Second-order bounds on the electron repulsion of trans-HSNO

HSNO is a chain H–S–N–O with dihedral angle τ (0° is cis), with z pointing from S to N and H in the yz plane on the +y side. It has S–H = 1.35 Å, S–N = 1.91 Å, O–N = 1.17 Å, ∠HSN = 90°, ∠ONS = 116° and τ = 180°. Ĥ is the Coulomb Hamiltonian of 14 electrons (18 more are frozen) in 10 orbitals: 9a′² 10a′² 11a′² 2a″² 12a′² 3a″² 13a′² of Hartree–Fock (RHF) in cc-pVDZ, and the lowest 3 of the 4 virtual combinations closest to the STO-3G space. Its rounded integrals define a finite-basis problem, not the continuum one. Energies are in Eh, with totals counted from E(RHF) = −527.326 Eh. The Fock levels are 9a′ −0.894 (42% on O), 10a′ −0.718 (52% on O), 11a′ −0.695 (49% on N), 2a″ −0.649 (55% on O), 12a′ −0.543 (63% on S), 3a″ −0.398 (94% on S), 13a′ −0.387 (38% on S), 4a″ 0.140 (58% on N), 14a′ 0.209 (51% on S) and 15a′ 0.394. Percentages are uncertified weights of orbitals on atoms and, below, of vectors in excitations i → a of the RHF determinant (only the largest are listed).

ψ is the lowest of 2528 ¹A′ states (in Cs), and A is the electron repulsion, Σ1/r_ij over pairs of the 14 active electrons (in Eh). Operators are projected on these states. Enclose ⟨A⟩ in ψ with a width quadratic in the error of the trial states φ: configuration interaction truncated by excitation rank. A sharp floor under the second level may be used. Bounds are rounded outwards. Widths are taken from the printed bounds; other table entries, intermediate steps and diagnostics use unrounded values.

As exceptions, shares of the width and ratios quoted in the text come from the printed numbers. The bound s on the sine of φ's angle to ψ is rounded up.

On the ¹A′ states, verified factorizations give A₋ = 29.36 ≤ A ≤ A₊ = 39.16. The second ¹A′ level (58% 3a″ → 4a″), rounded down, is β = 0.088. A verified Cholesky factorization of Ĥ − β plus a rank-one term proves that only ψ lies below it (this step needs the whole matrix, and is not timed below). Let E and a be the means in φ, r = (Ĥ − E)φ, σ = ‖r‖ and f = (A − a)φ. By Temple and Eckart, the sine of φ's angle to ψ is at most s = σ/√(σ² + (β − E)²).

For x ⊥ φ, subtracting [Ĥ, |x⟩⟨φ| − |φ⟩⟨x|] from A leaves ⟨A⟩ unchanged since ψ is an eigenstate (the hypervirial theorem). In φ, the mean becomes a′ = a − 2⟨r, x⟩ and the spread ρ = ‖f − Kx‖, where K is Ĥ − E projected off φ. Splitting ψ along and across φ then puts ⟨A⟩ between a′ ∓ 2sρ + s²(A∓ − a′ ∓ 2σ‖x‖), and solving Kx ≈ f removes the term linear in s.

CISDTQ has E = −0.1028 and σ = 0.01954, so s = 0.01954/√(0.01954² + 0.1908²) ≈ 0.102. It has a = 31.430, ‖f‖ = 0.9161 and ⟨r, f⟩ = 0.000433. On f, K has mean 0.63135 and root mean square 0.68109, so the best multiple is x = (0.63135/0.68109²) f = 1.36 f, with ρ = 0.9161×√(1 − (0.63135/0.68109)²) ≈ 0.344. With x minimizing ρ among m vectors f, Kf, …:
m | ms | ρ | ‖x‖ | a′ | 2sρ | lower | upper
0 | – | 0.916 | 0 | 31.430 | 0.187 | 31.22 | 31.70
1 | 27 | 0.344 | 1.25 | 31.429 | 0.0700 | 31.33 | 31.58
2 | 70 | 0.210 | 1.49 | 31.430 | 0.0428 | 31.36 | 31.56
4 | 120 | 0.114 | 1.67 | 31.429 | 0.0231 | 31.38 | 31.54
8 | 180 | 0.0394 | 1.81 | 31.430 | 0.00804 | 31.39 | 31.52
16 | 270 | 0.00255 | 1.86 | 31.430 | 0.000519 | 31.40 | 31.52
32 | 440 | 2.35×10⁻⁶ | 1.86 | 31.430 | 4.78×10⁻⁷ | 31.40 | 31.52

At m = 16 the bounds are 31.430 − 0.000519 − 0.0104×(2.070 + 0.073) and 31.430 + 0.000519 + 0.0104×(7.730 + 0.073). The two terms in ρ are then 0.86% of the width, against 78% at m = 0. The last x is 36% 3a″ → 4a″, 23% 13a′ → 14a′ and 11% 12a′ → 15a′, and its largest contributions to a′ − a are −9.2×10⁻⁵ (12a′² 3a″ 13a′² → 4a″ 14a′² 15a′²), −6.5×10⁻⁵ (10a′ 2a″² 12a′² → 4a″² 14a′ 15a′²) and −6.1×10⁻⁵ (2a″² 12a′² 13a′² → 4a″² 14a′² 15a′²).

Diagonalization gives 31.430, from which these errors are counted. Each row uses the first m within 15% of its best width, and the last column divides its width by 0.131, the distance from RHF's 31.561 to the uncertified true 31.430 (A₋ or A₊ marks a bound no better than that):
φ | dimension | σ | s | error of a | of the last a′ | width at m = 0 | m used | lower | upper | relative width
RHF | 1 | 0.332 | 0.967 | 0.13 | −0.098 | 9.8 | 0 | A₋ | A₊ | 75
CISD | 136 | 0.118 | 0.542 | 0.0084 | −0.0053 | 5.0 | 4 | 30.5 | 34.0 | 27
CISDT | 604 | 0.0900 | 0.434 | 0.0077 | −0.0021 | 3.5 | 4 | 30.8 | 33.1 | 18
CISDTQ | 1528 | 0.0195 | 0.102 | 0.00030 | −6.5×10⁻⁵ | 0.48 | 16 | 31.40 | 31.52 | 0.92
CISDTQ5 | 2268 | 0.0107 | 0.0561 | 0.00012 | −1.6×10⁻⁵ | 0.24 | 16 | 31.422 | 31.455 | 0.25

For RHF the commutator gains less than 15%. From CISD to CISDTQ5, s falls 9.7-fold, the plain width 21-fold and the corrected one 110-fold. The RHF value, 31.560998, is first excluded by CISDTQ, and CISDTQ5 proves that correlation in this space lowers ⟨A⟩ by 0.105 to 0.139 Eh.

Changing O–N from 1.17 Å, with new orbitals, CISDTQ5 gives:
O–N | RHF | range | s | m | ρ | a′ | lower | upper
1.00 Å | 32.18 | [29.8, 40.8] | 0.039 | 16 | 0.0013 | 32.083 | 32.079 | 32.097
1.40 Å | 30.59 | [28.71, 37.49] | 0.076 | 16 | 0.0025 | 30.435 | 30.424 | 30.477
1.60 Å | 29.83 | [28.9, 41.2] | 0.17 | 8 | 0.046 | 29.64 | 29.59 | 29.98
1.90 Å | 28.75 | [28.1, 39.4] | 0.19 | 4 | 0.064 | 28.63 | 28.58 | 29.02

So ⟨A⟩ falls at each step from 1.00 Å to 1.90 Å.